An acceptor in a spherical valence band under uniaxial strain

The Luttinger parameters are γ₁ = 1 and γ₂ = γ₃ = 0.25. With spin-3/2 matrices J, in effective atomic units, H = 0.8125p² − 0.25(p·J)² − 0.25J_z² − 1/r. Enclose E, the lowest level with F_z = L_z + J_z = 5/2 and odd parity, in the 3D continuum.

Bounds are rounded outwards (lower ones down, upper ones up). Gaps and percentages come from the printed numbers.

The bands' inverse masses are 0.5 and 1.5. At p = 0 the states J_z = 3/2, 1/2, −1/2, −3/2 have energies −0.5625, −0.0625, −0.0625 and −0.5625, so the lowest edge is E₀ = −0.5625. The kinetic energy is ½p·Gp for a 12×12 matrix G, whose symmetric choice has eigenvalues 0 (×4), 1.25 (×6) and 2.25 (×2). The momenta commute, so ½iε_abc J_c can be added to G_ab for free, which makes them 0.5 (×10) and 3.5 (×2).

The kinetic energy is at least 0.25p², and the sector's lowest Coulomb level has n = 2, so E ≥ −1/(2·0.5·2²) − 0.5625 ≥ −0.8125. From above, the trial function r e^(−λr) with nℓ, m, spin = 2p, 1, 3/2 has ⟨H⟩ = 0.55λ² − 0.5λ − 0.5625, and λ = 0.45 gives E ≤ −0.6761.

To prove E ≥ ε, show that H − ε has no negative eigenvalue. For a share t of the kinetic energy, write H − ε = [t(p² + λ²)/2 − 1/r] + W. The bracket is diagonal in the Sturmians, which are Coulomb functions with the common exponent λ and ⟨1/r⟩ = 1. Its entries are tλn − 1, with n = radial nodes + ℓ + 1, so only the first few are negative. W is a sum of squares ‖Xψ‖². Projecting each Xψ on a few Sturmians can only lower it, and leaves a finite matrix (Bazley–Fox).

Take t = 0.49, λ = 0.82 and ε = −0.7273, so that W = ½p·(G − 0.49)p + diag(0.000062, 0.500062, 0.500062, 0.000062). Drop the last term, which is positive. Let c₁ to c₆ be ψ's coefficients on (nℓ, m, spin) = (2p, 1, 3/2), (3p, 1, 3/2), (4p, 1, 3/2), (4f, 3, −1/2), (4f, 2, 1/2), (4f, 1, 3/2). The bracket is nonnegative on all others, and on these it gives
  −0.1964c₁² + 0.2054c₂² + 0.6072c₃² + 0.6072c₄² + 0.6072c₅² + 0.6072c₆².
Projected on n ≤ 3, the term in p·(G − t)p adds
  0.4173(c₁ + 0.003275c₂ − 0.3142c₃ + 0.8509c₄ − 0.6948c₅ + 0.3805c₆)²
  + 0.004096(c₂ + (√10/5)c₃ − (10√3/61)c₄ + (10√2/61)c₅ − (2√15/61)c₆)²
  + 0.002050(c₃)²
  + 0.01119(c₄ − 0.3678c₅ + (10√5/111)c₆)²
  + 0.007997(c₅ − 0.1265c₆)²
  + 0.006576(c₆)².
The sum has the diagonal 0.221, 0.210, 0.652, 0.921, 0.818, 0.675. Eliminating c₆ down to c₁ gives the pivots 0.675, 0.800, 0.828, 0.632, 0.209, 0.015. With no negative pivots, E ≥ −0.7273.

Now every square is projected on n ≤ N + 1 and ℓ ≤ max ℓ + 1. The upper bound is Rayleigh–Ritz's on n ≤ N, with its own λ, and both are checked in interval arithmetic.
N | max ℓ | functions | λ | t | lower | upper | gap/binding | seconds, given λ
2 | 1 | 1 | 0.8 | 0.49 | −0.725 | −0.676 | 0.39 | 0.06
3 | 2 | 2 | 0.75 | 0.48 | −0.6976 | −0.676 | 0.17 | 0.06
4 | 3 | 6 | 0.75 | 0.45 | −0.6917 | −0.6876 | 0.032 | 0.04
6 | 5 | 18 | 0.75 | 0.45 | −0.69000 | −0.68953 | 0.0037 | 0.04
8 | 6 | 34 | 1 | 0.25 | −0.689808 | −0.689732 | 6.0e-4 | 0.07
11 | 7 | 74 | 1.2 | 0.17 | −0.6897744 | −0.6897648 | 7.5e-5 | 0.08
15 | 8 | 122 | 1.2 | 0.17 | −0.6897682 | −0.68976667 | 1.2e-5 | 0.1
21 | 9 | 242 | 1.5 | 0.11 | −0.68976701 | −0.68976688 | 1.0e-6 | 0.2
The binding energy obeys 0.12726688 ≤ E₀ − E ≤ 0.12726701, and relative gaps use its lower end. The earlier lower bounds fall short of the best upper one by 96.4% (heaviest mass) and 29% (the worked projection).

Keeping only the lowest angular momenta, at N = 15 and the same λ, with t searched afresh:
max ℓ | its weight in ψ at N = 21 (uncertified) | lower | upper
1 | 0.9500 | −0.738 | −0.676
3 | 0.0491 | −0.69034 | −0.68947
5 | 8.1e-4 | −0.6897738 | −0.6897624

The best Ritz function's moments (uncertified), with the first trial's in brackets, are ⟨1/r⟩ ≈ 0.270 (0.225), ⟨r⟩ ≈ 4.74 (5.56), ⟨p²⟩ ≈ 0.318 (0.203), ⟨J_z⟩ ≈ 1.48 (1.50) and ⟨J_z²⟩ ≈ 2.22 (2.25).

Other levels, bounded the same way:
sector | level | lower | upper | level − E ≥ | ≤
F_z = 3/2, even | 1 | −1.18053 | −1.18047 | −0.49077 | −0.49070
F_z = 1/2, even | 1 | −0.78491 | −0.78461 | −0.09515 | −0.09484
F_z = 3/2, odd | 1 | −0.74815 | −0.74814 | −0.05839 | −0.05837

Varying the coefficient of J_z²:
coefficient of J_z² | E₀ | binding at least | at most
0 | 0 | 0.15629 | 0.15631
−0.125 | −9/32 | 0.13351 | 0.13352
−0.25 | −0.5625 | 0.12726 | 0.12727
−0.5 | −1.125 | 0.12293 | 0.12294
−1 | −2.25 | 0.12035 | 0.12036